Li₂He⁷⁺ as a scalene triangle: a lower bound from the local energy of a combination of Slater functions

An electron moves around these fixed nuclei, with positions (x, y, z) in bohr:
  1: charge 2 at (−0.34, −0.08, 0)
  2: charge 3 at (0.12, −0.15, 0)
  3: charge 3 at (−0.03, 0.18, 0)
E is the ground-state energy. In atomic units, without the constant repulsion between the nuclei, H = −∇²/2 + V, where V is the sum over the nuclei of −(charge)/(distance from the nucleus). Write Δ for ∇².
A variational calculation with many Gaussians gives E ≈ −17.629 (computed). The task is to prove a lower bound without a basis set.

Terms that are alike share a coefficient, and are written as sums:
  Σ is over all the nuclei
  Σ_A is over nucleus 1
  Σ_C is over nucleus 3
  Σ_K is over the pair (2, 3), 0.36 apart
  Σ_L is over the pair (1, 3), 0.40 apart
  Σ_M is over the pair (1, 2), 0.47 apart
  Σ_T is over the triple (1, 2, 3)
Inside a sum, a, b and d are the electron's distances from the first, second and third nucleus. So |∇a| = 1 and Δa = 2/a, and c = ∇a·∇b is the cosine of the angle between the directions to the two nuclei. Also r² = x² + y² + z².

For a positive function P, which may have cusps but no kink across a surface, the local energy of φ = P is
  W = Hφ/φ = V − ΔP/(2P).
For any state ψ, integration by parts gives ⟨ψ|H − W|ψ⟩ = ∫|∇ψ − ψ∇φ/φ|²/2 ≥ 0, so E ≥ inf W (Barta's inequality). If P is a linear combination of fixed functions, W ≥ a given bound is one linear constraint on the coefficients for each point, so the best bound comes from linear programs, and needs no integrals. Only a few constraints are active. Adding a multiple of f to P changes W at the rate ((V − W)f − Δf/2)/P. The sum of these rates, weighted by the active constraints' Lagrange multipliers, is the rate at which the best bound starts to change, so it gives the coefficient's sign. The exception is an f that outgrows P far away, as a negative coefficient would then make P negative. Limits are for ε → 0⁺. Where W diverges, the constraint is that its leading coefficient is not negative, and the rates are those of that coefficient. The rates use the printed coefficients. Multipliers and optimized values are only computed. The multipliers add up to 1, apart from those where W diverges, and negligible ones are left out. “Proved” means that P > 0 and W ≥ the bound were verified for all configurations by interval arithmetic on boxes, with 1/r as a coordinate far away, and with each pole bounded through its coefficient. Proved bounds are rounded down, and the gaps and their percentages come from the bounds and E as printed.

Far away, W tends to −k²/2 if P falls off as exp(−kr), so the bound can only approach E if k ≤ √(−2E) ≈ 5.94. Start with equal orbitals on all the nuclei, P = Σ(exp(−5.4a)). At a nucleus, W has a pole with coefficient 5.4/P minus the charge. For one nucleus of each kind:
  nucleus 1: P ≈ 1.194, coefficient 2.523
  nucleus 2: P ≈ 1.222, coefficient 1.419
  nucleus 3: P ≈ 1.254, coefficient 1.306
No pole is negative, and E ≥ −26.1 is proved, which leaves a gap of 8.5 to the computed E. W is lowest at (−0.04, −0.02, 0), 0.20 from nucleus 3, which is constraint (1).

Each new term comes from a scan of simple ones, with exponents and constants sized from the variational calculation. Every candidate in turn is added, with all the coefficients roughly optimized, and is set aside if that fails or makes them very large. One of the rest is picked by how close its bound comes to the computed E, with a penalty for a long formula. The other candidates shown are sampled afterwards, favouring those that gain, but leaving out any that beat it or nearly tie. Pairs of the candidates shown are tried too, though some may be skipped. A pair is kept only if it looks clearly better than those tried that include the term picked and have no tiny coefficient. The search also tries dropping a term that it added earlier. These tries are reported only when they are adopted.

Round 1. About 130 candidates are tried for a term βf, including these:
  f = Σ_M(exp(−5a − 5b)), Δf = Σ_M((−10/a − 10/b + 50 + 50c) exp(−5a − 5b)).
  f = Σ_T(exp(−1.8a − 1.8b − 1.8d)).
  f = Σ_T((a + b + d) exp(−1.8a − 1.8b − 1.8d)). It outgrows P far away, so β ≥ 0.
  f = Σ_K(exp(−2.7a − 2.7b)), Δf = Σ_K((−5.4/a − 5.4/b + 14.58(1 + c)) exp(−2.7a − 2.7b)).
With all the coefficients optimized again:
  f | rate at (1) | best β | bound
  Σ_M(exp(−5a − 5b)) | 1.9 | 2.4 | −24.7
  Σ_T(exp(−1.8a − 1.8b − 1.8d)) | 4.4 | 5.1 | −20.3
  Σ_T((a + b + d) exp(−1.8a − 1.8b − 1.8d)) | −1.1 | no gain (meaning under about 1% of what is left to gain)
  Σ_K(exp(−2.7a − 2.7b)) | 5.3 | 3.1 | −22.4
Keep Σ_T(exp(−1.8a − 1.8b − 1.8d)), so that P = Σ(exp(−5.4a)) + β Σ_T(exp(−1.8a − 1.8b − 1.8d)).
With β = 5, E ≥ −20.3 is proved, which leaves a gap of 2.7.
At the optimum, the active constraint is:
  (1) (0.1, 0.13, 0), 0.14 from nucleus 3: multiplier 1

Round 2. About 130 candidates are tried for a term γf, including these:
  f = Σ_L((a − b) exp(−5.4a)), Δf = Σ_L((2/a − 10.8(a − b)/a − 2/b + 10.8(c − 1) + 29.16(a − b)) exp(−5.4a)).
  f = Σ_M((a² − b²) exp(−15a)), Δf = Σ_M((−90a + 30b²/a + 225a² − 225b² + 60bc) exp(−15a)).
  f = Σ_L(exp(−5.4a − 2.7b)), Δf = Σ_L((−10.8/a − 5.4/b + 7.29(5 + 4c)) exp(−5.4a − 2.7b)).
  f = Σ_K(exp(−2.7a − 2.7b)).
With all the coefficients optimized again:
  f | rate at (1) | best γ | bound
  Σ_L((a − b) exp(−5.4a)) | 0.00014 | no gain
  Σ_M((a² − b²) exp(−15a)) | −0.0015 | no gain
  Σ_L(exp(−5.4a − 2.7b)) | −0.39 | −1.1 | −19.89
  Σ_K(exp(−2.7a − 2.7b)) | 1.6 | 0.91 | −19.01
Keep Σ_K(exp(−2.7a − 2.7b)), so that P = Σ(exp(−5.4a)) + β Σ_T(exp(−1.8a − 1.8b − 1.8d)) + γ Σ_K(exp(−2.7a − 2.7b)).
With γ = 0.9 and β = 3.3, E ≥ −19.03 is proved, which leaves a gap of 1.4.
At the optimum, the active constraints are:
  (1) (−0.17, 0.21, 0), 0.14 from nucleus 3: multiplier 0.79
  (2) (0.18, 0.1, 0), 0.22 from nucleus 3: multiplier 0.21

Round 3. About 130 candidates are tried for a term δf, including these:
  f = Σ_L(exp(−5.4a − 2.7b)).
  f = Σ_A(exp(−5.4a)), Δf = Σ_A((29.16 − 10.8/a) exp(−5.4a)).
  f = Σ_K((a − b) exp(−5.4a)), Δf = Σ_K((2/a − 10.8(a − b)/a − 2/b + 10.8(c − 1) + 29.16(a − b)) exp(−5.4a)).
  f = x² exp(−5.4√(0.1 + r²))/(0.1 + r²), Δf = (2/(0.1 + r²) − 37.8x²/((0.1 + r²)√(0.1 + r²)) − 14x²/(0.1 + r²)² + 29.16r²x²/(0.1 + r²)² + 27r²x²/((0.1 + r²)²√(0.1 + r²)) + 8r²x²/(0.1 + r²)³) exp(−5.4√(0.1 + r²)).
With all the coefficients optimized again:
  f | rates at (1), (2) | weighted sum | best δ | bound
  Σ_L(exp(−5.4a − 2.7b)) | 0.51, −0.35 | 0.33 | 0.32 | −18.94
  Σ_A(exp(−5.4a)) | −1.4, −0.54 | −1.2 | −0.73 | −18.35
  Σ_K((a − b) exp(−5.4a)) | 0.028, 1.2 | 0.27 | 0.26 | −18.94
  x² exp(−5.4√(0.1 + r²))/(0.1 + r²) | 0.087, 0.77 | 0.23 | 0.10 | −18.99
Keep Σ_A(exp(−5.4a)), so that P = Σ(exp(−5.4a)) + β Σ_T(exp(−1.8a − 1.8b − 1.8d)) + γ Σ_K(exp(−2.7a − 2.7b)) + δ Σ_A(exp(−5.4a)).
With δ = −0.72, γ = 1.3 and β = 4, E ≥ −18.37 is proved, which leaves a gap of 0.74.
At the optimum, the active constraints are:
  (1) (−0.23, 0.26, 0), 0.22 from nucleus 3: multiplier 0.54
  (2) (0.22, 0.17, 0), 0.25 from nucleus 3: multiplier 0.36
  (3) (−0.43, 0.06, 0), 0.17 from nucleus 1: multiplier 0.1

Round 4. So far k = 5.4. Try other values in P = Σ(exp(−ka)) + β Σ_T(exp(−ka/3 − kb/3 − kd/3)) + γ Σ_K(exp(−0.5ka − 0.5kb)) + δ Σ_A(exp(−ka)), with k/3 rounded up to two digits, optimizing the coefficients for each:
  k = 4.2: −23.40
  k = 4.7: −20.15
  k = 5.1: −18.48
  k = 5.4: −18.35
  k = 5.5: −18.62
  k = 5.9: −19.60
So k stays at 5.4.

Round 5. About 130 candidates are tried for a term ηf, including these:
  f = Σ_L(ab exp(−5a − 5b)), Δf = Σ_L((2a/b + 2b/a − 10a(2 + c) − 10b(2 + c) + 2c + 50ab(1 + c)) exp(−5a − 5b)).
  f = Σ_K(exp(−5.4a − 2.7b)), Δf = Σ_K((−10.8/a − 5.4/b + 7.29(5 + 4c)) exp(−5.4a − 2.7b)).
  f = Σ_M((a + b)² exp(−2.7a − 2.7b)), Δf = Σ_M((4(a + b)/a − 5.4(a + b)²/a + 4(a + b)/b − 5.4(a + b)²/b + 4(1 + c) − 21.6(1 + c)(a + b) + 14.58(1 + c)(a + b)²) exp(−2.7a − 2.7b)). It outgrows P far away, so η ≥ 0.
  f = Σ_L((a + b) exp(−2.7a − 2.7b)), Δf = Σ_L((2/a − 5.4(a + b)/a + 2/b − 5.4(a + b)/b − 10.8(1 + c) + 14.58(1 + c)(a + b)) exp(−2.7a − 2.7b)). It outgrows P far away, so η ≥ 0.
  f = Σ_M(a² exp(−5.4b)), Δf = Σ_M((6 − 10.8a²/b + 29.16a² − 21.6ac) exp(−5.4b)). It outgrows P far away, so η ≥ 0.
  f = Σ_A(a³ exp(−5.4a)), Δf = Σ_A((12a − 43.2a² + 29.16a³) exp(−5.4a)). It outgrows P far away, so η ≥ 0.
  f = Σ_C(a exp(−10a)), Δf = Σ_C((2/a − 40 + 100a) exp(−10a)).
With all the coefficients optimized again:
  f | rates at (1), (2), (3) | weighted sum | best η | bound
  Σ_L(ab exp(−5a − 5b)) | 0.052, 0.0066, 0.054 | 0.036 | 6.5 | −18.22
  Σ_K(exp(−5.4a − 2.7b)) | −0.42, −0.068, −0.33 | −0.28 | −0.31 | −18.30
  Σ_M((a + b)² exp(−2.7a − 2.7b)) | −0.070, 0.00030, 0.065 | −0.031 | no gain
  Σ_L((a + b) exp(−2.7a − 2.7b)) | 0.29, 0.063, 0.70 | 0.25 | 0.19 | −18.33
  Σ_M(a² exp(−5.4b)) | −0.12, −0.034, −0.094 | −0.086 | no gain
  Σ_A(a³ exp(−5.4a)) | −0.047, −0.0083, −0.24 | −0.052 | no gain
  Σ_C(a exp(−10a)) | 0.33, 0.14, −0.11 | 0.22 | 0.42 | −18.29
Keep Σ_L(ab exp(−5a − 5b)), so that P = Σ(exp(−5.4a)) + β Σ_T(exp(−1.8a − 1.8b − 1.8d)) + γ Σ_K(exp(−2.7a − 2.7b)) + δ Σ_A(exp(−5.4a)) + η Σ_L(ab exp(−5a − 5b)).
With η = 7, δ = −0.64, γ = 1.37 and β = 3, E ≥ −18.23 is proved, which leaves a gap of 0.60.
At the optimum, the active constraints are:
  (1) (−0.19, 0.2, 0), 0.16 from nucleus 3: multiplier 0.53
  (2) (0.27, 0.1, 0), 0.29 from nucleus 2: multiplier 0.43
  (3) (−0.32, −0.02, 0), 0.063 from nucleus 1: multiplier 0.04

Round 6. About 130 candidates are tried for a term ζf, including these:
  f = Σ_L(exp(−5a − 5b)), Δf = Σ_L((−10/a − 10/b + 50 + 50c) exp(−5a − 5b)).
  f = Σ_K((a − b) exp(−5.4a)).
  f = Σ_K(ab exp(−5a − 5b)), Δf = Σ_K((2a/b + 2b/a − 10a(2 + c) − 10b(2 + c) + 2c + 50ab(1 + c)) exp(−5a − 5b)).
  f = Σ_K(exp(−1.08a − 4.32b)), Δf = Σ_K((−2.16/a − 8.64/b + 1.1664(17 + 8c)) exp(−1.08a − 4.32b)).
With all the coefficients optimized again:
  f | rates at (1), (2), (3) | weighted sum | best ζ | bound
  Σ_L(exp(−5a − 5b)) | 1.2, −0.24, 5.8 | 0.76 | 0.12 | −18.19
  Σ_K((a − b) exp(−5.4a)) | 0.027, 0.76, −0.044 | 0.34 | 0.10 | −18.19
  Σ_K(ab exp(−5a − 5b)) | 0.011, 0.061, −0.044 | 0.030 | 7.7 | −18.02
  Σ_K(exp(−1.08a − 4.32b)) | 0.56, 0.29, −2.8 | 0.31 | 0.084 | −18.20
Keep Σ_K(ab exp(−5a − 5b)), so that P = Σ(exp(−5.4a)) + β Σ_T(exp(−1.8a − 1.8b − 1.8d)) + γ Σ_K(exp(−2.7a − 2.7b)) + δ Σ_A(exp(−5.4a)) + η Σ_L(ab exp(−5a − 5b)) + ζ Σ_K(ab exp(−5a − 5b)).
With ζ = 8, η = 5, δ = −0.67, γ = 1.03 and β = 2.93, E ≥ −18.04 is proved, which leaves a gap of 0.41.

In all, P = Σ(exp(−5.4a)) + 2.93 Σ_T(exp(−1.8a − 1.8b − 1.8d)) + 1.03 Σ_K(exp(−2.7a − 2.7b)) − 0.67 Σ_A(exp(−5.4a)) + 5 Σ_L(ab exp(−5a − 5b)) + 8 Σ_K(ab exp(−5a − 5b))
gives E ≥ −18.04. The gap is 2.3% of the binding energy, −E.